Weighted clusters for the spin-1/2 XXZ model in a field on the dice lattice, Δ = 2, h = 4

Spins 1/2 sit on the infinite dice lattice (the dual of the tiling 3.6.3.6). Its 2D cell has three sites (A, B1, B2), and B1(1,0) is B1 shifted by (1,0) cells. Each cell's six bonds are equivalent, with J = 1: A–B1, A–B1(1,0), A–B1(0,1), A–B2, A–B2(−1,0), A–B2(0,−1).
H = Σ J (SˣᵢSˣⱼ + SʸᵢSʸⱼ + Δ SᶻᵢSᶻⱼ) − h Σ Sᶻᵢ counts each bond once, with Δ = 2, h = 4 and ħ = 1. Bound the ground-state energy per site, e.

Bounds are rounded outwards (lower ones down, upper ones up), and the levels in the term-by-term sum down; a tiny safety margin can shift even round values. Gaps and percentages come from the printed numbers.

Let t be the mean of ⟨SˣSˣ + SʸSʸ⟩ over the bonds, z that of ⟨SᶻSᶻ⟩ over the bonds and m(A), m(B) those of ⟨Sᶻ⟩ over each letter's sites. Then e = 2t + 4z − (4/3)m(A) − (8/3)m(B). Let each bond take the field (2/3)|J| from an A site and (4/3)|J| from a B site. One bond splits by its total Sᶻ, with levels −0.5 ± √(13/36), −0.5, 1.5. Term by term, e ≥ −2 × 1.101 = −2.2020.

Any state bounds e from above. These repeat a unit along the given cell vectors, perhaps with commuting or disjoint gates on top, so that interval arithmetic can evaluate them on the infinite lattice.
optimized unit | repeated by | e ≤
three unentangled spins | (1,0) (0,1) | −1.6666
three spins with 6 commuting gates exp(−iθSᶻSᶻ), one a bond, in local axes | (1,0) (0,1) | −1.7345
one 15-site cluster | (2,−3) (1,1) | −1.7163
one 12-site cluster joined by three 4-site gates | (2,0) (0,2) | −1.7372

For Anderson's cluster bound, spread one cell's total couplings, 6 for t, 12 for z, −4 for m(A) and −8 for m(B), over the matching terms in a cluster, to make an operator W. Averaged over its symmetry copies, ⟨W⟩ = 3e in the ground state, so e ≥ λ/3 for its lowest eigenvalue λ. The weights can be tuned, and other terms added with weights that cancel over equivalent places, since neither changes that average. These are six of 49 clusters tried with tuned weights, each the best trade-off of bound and simplicity in its size range, except III, picked as a weaker contrast:
I, B1 with its three neighbours: B1, A, A(−1,0), A(0,−1)
II, B1 with its three neighbours and three further sites: B1, A, A(−1,0), A(0,−1), B2(−1,0), B2(0,−1), B2(−1,−1)
III, A with its six neighbours: A, B1, B2, B1(1,0), B1(0,1), B2(−1,0), B2(0,−1)
IV, A with its six neighbours and two further sites: A, B1, B2(−1,0), B2(0,−1), B2, B1(1,0), B1(0,1), A(−1,0), A(0,−1)
V, A with its six neighbours and four further sites: A, B1, B2(−1,0), B2(0,−1), B2, B1(1,0), B1(0,1), A(1,−1), A(−1,1), A(−1,0), A(0,−1)
VI, A with its six neighbours and six further sites: A, B1, B2, B1(1,0), B1(0,1), B2(−1,0), B2(0,−1), A(1,0), A(−1,0), A(0,1), A(0,−1), A(1,−1), A(−1,1)

The table has certified lower bounds on e, with the number of free weights in brackets. The gap is from a row's best bound to the best trial state's energy, relative to that energy's magnitude, 1.7372.
cluster | sites | bonds | equal weights | tuned weights | added pair terms | added three-site terms | gap | seconds
I | 4 | 3 | −1.7581 | none free | none free | none free | 1.2% | <0.1
II | 7 | 9 | −1.7829 | −1.7505 (3) | none free | −1.7504 (7) | 0.76% | 0.6
III | 7 | 6 | −1.8417 | none free | none free | none free | 6.0% | 0.3
IV | 9 | 10 | −1.8706 | −1.7420 (14) | −1.7419 (32) | −1.7419 (143) | 0.27% | 4
V | 11 | 14 | −1.7703 | −1.7401 (19) | −1.7379 (49) | not run | 0.040% | 5
VI | 13 | 18 | −1.7467 | −1.7386 (3) | −1.7378 (5) | not run | 0.035% | 3
On VI, tuned weights close 85% of the gap from −1.7467 and added pair terms 8.4%. The 4 sites of I beat the 7 of III by 0.0836.

Number the sites of IV from 1 to 9. Each row's terms share its weight evenly.
for | terms | equal weight | mean in a ground state of that W | tuned weight
t | 1–2 | 0.6 | −0.104 | 1.7
t | 1–3, 1–4 | 1.2 | −0.128 | 0.5
t | 1–5 | 0.6 | −0.098 | 0.2
t | 1–6, 1–7 | 1.2 | −0.098 | 0.4
t | 2–8, 2–9 | 1.2 | −0.279 | 3.2
t | 3–8, 4–9 | 1.2 | −0.099 | 0
z | 1–2 | 1.2 | −0.135 | 3.6
z | 1–3, 1–4 | 2.4 | −0.211 | 0.7
z | 1–5 | 1.2 | −0.215 | 0.5
z | 1–6, 1–7 | 2.4 | −0.215 | 1
z | 2–8, 2–9 | 2.4 | −0.043 | 5.9
z | 3–8, 4–9 | 2.4 | 0.047 | 0.3
m(A) | 1 | −4/3 | −0.419 | −1.1
m(A) | 8, 9 | −8/3 | 0.131 | −2.9
m(B) | 2 | −4/3 | 0.275 | −8.5
m(B) | 3, 4 | −8/3 | 0.458 | 0.2
m(B) | 5 | −4/3 | 0.489 | 0.1
m(B) | 6, 7 | −8/3 | 0.489 | 0.2
Equal weights let z be −0.215 on 1–5 but 0.047 on the equivalent 3–8. Tuning gives these two terms the weights 0.50 and 0.15, and both means become −0.229 in a mixture of the tuned W's lowest states. For total Sᶻ = −1/2, 1/2, 3/2, 5/2, 7/2, W's lowest levels are −5.1433, −5.1518, −5.2277, −5.2002, −4.9806, and no other sector goes below the least of them. With these rounded weights, interval Cholesky factorization proves W ≥ −5.2277, so e ≥ −1.7426. The table's −1.7420 comes from a separate certificate, with the weights tuned to seven decimals.

The best lower bound is the table's entry for VI with added pair terms, whose certificate isn't printed. So −1.7378 ≤ e ≤ −1.7372. Diagonalizing 12 sites with periods (2,−2) (1,1) gives an uncertified −1.7397, which the lower bound rules out for the infinite lattice.

Retuning cluster V, without added terms, at other values of h gives these bounds, beside its uncertified means:
h | e ≥ | t | z | m(A) | m(B)
1 | −1.2401 | −0.08 | −0.23 | −0.47 | 0.48
2 | −1.4067 | −0.08 | −0.23 | −0.47 | 0.48
3 | −1.5734 | −0.08 | −0.23 | −0.47 | 0.48
5 | −1.9069 | −0.08 | −0.23 | −0.46 | 0.48
6 | −2.1282 | −0.12 | −0.02 | −0.001 | 0.46
8 | −3.0001 | 0.00 | 0.25 | 0.50 | 0.50
Used as a trial state at another h, the original ground state has energy e + (−(1/3)m(A) − (2/3)m(B))(h − 4), which can't be below that row's bound. Since e ≤ −1.7372, h = 5 gives (1/3)m(A) + (2/3)m(B) ≤ (−1.9069 + 1.7372)/(−1) ≤ 0.170 and h = 1 gives (1/3)m(A) + (2/3)m(B) ≥ (−1.2401 + 1.7372)/3 ≥ 0.165.